Casimir bounds for a Heisenberg magnet in a field on an infinite decorated chain of five sites per cell

Site i has spin sᵢ and spin vector Sᵢ (ħ = 1). H is the sum of h over all shifts of the site numbers by multiples of 5. Enclose the ground-state energy per cell, e₀, for
  h = S₁·S₅ + S₁·S₆ + S₁·S₇ + S₂·S₅ + S₃·S₄ + S₃·S₅ + S₄·S₇ − 3(S₁ᶻ + S₂ᶻ + S₃ᶻ + S₄ᶻ + S₅ᶻ), with spin 1/2 on sites 1 and 5; 1 on sites 2, 3 and 4

Bounds are rounded outwards (lower ones down, upper ones up). Percentages come from the rounded numbers as printed.

Giving each term its own lowest eigenvalue, e₀ ≥ −41/2. Larger blocks can do better, and the addition of angular momenta solves some of them. Translates of a term count as the same term.

If the spins of two groups of sites add up to p ≥ q, the scalar product of their spin vectors is at least −q(p + 1). Two groups of sites whose spins add up to p and q have, at total spin S, a scalar product of at least [S(S+1) − p(p+1) − q(q+1)]/2. When a block's field μ equals one of its allowed values of S, S(S+1)/2 − μS is least there. Allowing single bonds to take shares of the field, write h as the sum of the left sides in
  (1/2)S₆·S₁ ≥ −(1/2)·(1/2)·(3/2) = −3/8
  (1/2)[S₆·S₁ − (S₁ + S₆)ᶻ] ≥ (1/2)[(2 − 2·(3/4))/2 − 1] = −3/8
  S₁·S₅ − (S₁ + S₅)ᶻ ≥ (2 − 2·(3/4))/2 − 1 = −3/4
  (1/3)S₁·S₇ ≥ −(1/3)·(1/2)·2 = −1/3
  (2/3)[S₁·S₇ − (3/2)(S₁ + S₇)ᶻ] ≥ (2/3)[(15/4 − 3/4 − 2)/2 − 9/4] = −7/6
  (1/2)[S₇·S₄ − (S₄ + S₇)ᶻ] ≥ (1/2)[(2 − 2·2)/2 − 1] = −1
  (1/2)[S₇·S₄ − 2(S₄ + S₇)ᶻ] ≥ (1/2)[(6 − 2·2)/2 − 4] = −3/2
  (2/3)S₂·S₅ ≥ −(2/3)·(1/2)·2 = −2/3
  (1/3)[S₂·S₅ − (3/2)(S₂ + S₅)ᶻ] ≥ (1/3)[(15/4 − 2 − 3/4)/2 − 9/4] = −7/12
  (1/2)[S₃·S₄ − (S₃ + S₄)ᶻ] ≥ −1
  (1/2)[S₃·S₄ − 2(S₃ + S₄)ᶻ] ≥ −3/2
  S₃·S₅ − (3/2)(S₃ + S₅)ᶻ ≥ (15/4 − 2 − 3/4)/2 − 9/4 = −7/4
The shared terms add up: 1/2 + 1/2 = 1 for S₁·S₆, S₄·S₇, S₃·S₄; −(1/2)·2 − 1 − (2/3)·(3/2) = −3 for S₁ᶻ; −1 − (1/3)·(3/2) − 1·(3/2) = −3 for S₅ᶻ; 1/3 + 2/3 = 1 for S₁·S₇; −(2/3)·(3/2) − 1/2 − (1/2)·2 − (1/3)·(3/2) = −3 for S₂ᶻ; −1/2 − (1/2)·2 − 1/2 − (1/2)·2 = −3 for S₄ᶻ; 2/3 + 1/3 = 1 for S₂·S₅; −1/2 − (1/2)·2 − 1·(3/2) = −3 for S₃ᶻ. So e₀ ≥ −11.

Allowing stars (a site with some of its neighbours), write h as the sum of the left sides in
  (7/11)[S₆·S₁ − (S₁ + S₆)ᶻ] ≥ (7/11)[(2 − 2·(3/4))/2 − 1] = −21/44
  (8/11)[S₁·S₅ − (S₁ + S₅)ᶻ] ≥ (8/11)[(2 − 2·(3/4))/2 − 1] = −6/11
  (2/33)[S₁·S₇ − (3/2)(S₁ + S₇)ᶻ] ≥ (2/33)[(15/4 − 3/4 − 2)/2 − 9/4] = −7/66
  (6/11)[S₇·S₄ − 2(S₄ + S₇)ᶻ] ≥ (6/11)[(6 − 2·2)/2 − 4] = −18/11
  (4/11)[S₃·S₄ − 2(S₃ + S₄)ᶻ] ≥ (4/11)[(6 − 2·2)/2 − 4] = −12/11
  (8/11)[S₃·S₅ − (3/2)(S₃ + S₅)ᶻ] ≥ (8/11)[(15/4 − 2 − 3/4)/2 − 9/4] = −14/11
  (5/33)S₆·(S₁ + S₁₀ + S₁₁) ≥ −(5/33)·(1/2)·(5/2) = −25/132
  (1/33)S₆·(S₁ + S₁₀ + S₁₁ + S₁₂) ≥ −(1/33)·(1/2)·(7/2) = −7/132
  (10/11)[S₇·(S₁ + S₁₀) − (S₁ + S₇ + S₁₀)ᶻ] ≥ (10/11)[(2 − 2·2)/2 − 1] = −20/11
  (2/11)[S₃·(S₄ + S₅) − (3/2)(S₃ + S₄ + S₅)ᶻ] ≥ (2/11)[(15/4 − 2 − 15/4)/2 − 9/4] = −13/22
  (5/11)[S₄·(S₃ + S₇) − 2(S₃ + S₄ + S₇)ᶻ] ≥ (5/11)[(6 − 2 − 6)/2 − 4] = −25/11
  (1/11)S₅·(S₁ + S₂ + S₃) ≥ −(1/11)·(1/2)·(7/2) = −7/44
Here 7/11 + (5/33)·2 + (1/33)·2 = 1 for S₁·S₆; −(7/11)·2 − 8/11 − (2/33)·(3/2) − 10/11 = −3 for S₁ᶻ; 8/11 + 5/33 + 1/33 + 1/11 = 1 for S₁·S₅; −8/11 − (8/11)·(3/2) − 10/11 − (2/11)·(3/2) = −3 for S₅ᶻ; 2/33 + 1/33 + 10/11 = 1 for S₁·S₇; −(2/33)·(3/2) − (6/11)·2 − 10/11 − (5/11)·2 = −3 for S₂ᶻ; 6/11 + 5/11 = 1 for S₄·S₇; −(6/11)·2 − (4/11)·2 − (2/11)·(3/2) − (5/11)·2 = −3 for S₄ᶻ; 4/11 + 2/11 + 5/11 = 1 for S₃·S₄; −(4/11)·2 − (8/11)·(3/2) − (2/11)·(3/2) − (5/11)·2 = −3 for S₃ᶻ; 8/11 + 2/11 + 1/11 = 1 for S₃·S₅; 10/11 + 1/11 = 1 for S₂·S₅. So e₀ ≥ −337/33 ≥ −10.2122.

Allowing bipartite blocks (two groups with every bond between them), write h as the sum of the left sides in
  (1/2)[S₇·S₄ − (S₄ + S₇)ᶻ] ≥ −1
  (5/16)[S₇·S₄ − 2(S₄ + S₇)ᶻ] ≥ (5/16)[(6 − 2·2)/2 − 4] = −15/16
  (9/16)[S₃·S₄ − 2(S₃ + S₄)ᶻ] ≥ (9/16)[(6 − 2·2)/2 − 4] = −27/16
  (3/4)[S₃·S₅ − (3/2)(S₃ + S₅)ᶻ] ≥ (3/4)[(15/4 − 2 − 3/4)/2 − 9/4] = −21/16
  (1/4)[S₃·(S₄ + S₅) − (3/2)(S₃ + S₄ + S₅)ᶻ] ≥ (1/4)[(15/4 − 2 − 15/4)/2 − 9/4] = −13/16
  (3/16)[S₄·(S₃ + S₇) − 2(S₃ + S₄ + S₇)ᶻ] ≥ (3/16)[(6 − 2 − 6)/2 − 4] = −15/16
  (S₆ + S₇)·(S₁ + S₁₀) − (3/2)(S₁ + S₆ + S₇ + S₁₀)ᶻ ≥ (15/4 − 15/4 − 2)/2 − 9/4 = −13/4
Here 1/2 + 5/16 + 3/16 = 1 for S₄·S₇; −1/2 − (5/16)·2 − (3/16)·2 − 1·(3/2) = −3 for S₂ᶻ; −1/2 − (5/16)·2 − (9/16)·2 − (1/4)·(3/2) − (3/16)·2 = −3 for S₄ᶻ; 9/16 + 1/4 + 3/16 = 1 for S₃·S₄; −(9/16)·2 − (3/4)·(3/2) − (1/4)·(3/2) − (3/16)·2 = −3 for S₃ᶻ; 3/4 + 1/4 = 1 for S₃·S₅; −(3/4)·(3/2) − (1/4)·(3/2) − 1·(3/2) = −3 for S₅ᶻ; −1·3 = −3 for S₁ᶻ. So e₀ ≥ −159/16 = −9.9375.

For an upper bound, take the state, repeated every five sites, with
  S₃ + S₇ (spin 2) and S₄ + S₅ (spin 3/2) coupled to spin 5/2 up, with scalar product −1/2 and ⟨S₃ᶻ⟩ = ⟨S₇ᶻ⟩ = 11/14, ⟨S₄ᶻ⟩ = 13/21, ⟨S₅ᶻ⟩ = 13/42
  S₁ᶻ = 1/2
In a group of sites at its largest spin p, Sᵢ acts as sᵢ/p times the group's spin, and an inner bond gives sᵢsⱼ. The moments follow from a rule: if spins p and q are coupled to total spin S with Sᶻ = S, the first has the mean z component [S(S+1) + p(p+1) − q(q+1)]/(2S + 2). A bond between separate factors of the state gives ⟨Sᵢᶻ⟩⟨Sⱼᶻ⟩. This gives ⟨h⟩ = (1/2)·(13/42) + (1/2)·(1/2) + (1/2)·(11/14) + (11/14)·(13/42) − 1/6 − 1/12 − 1/6 − 3·3 = −4925/588 ≤ −8.3758.

Hence −9.9375 ≤ e₀ ≤ −8.3758, a gap of 19% of the trial energy's depth below the spectrum's mean (at 0).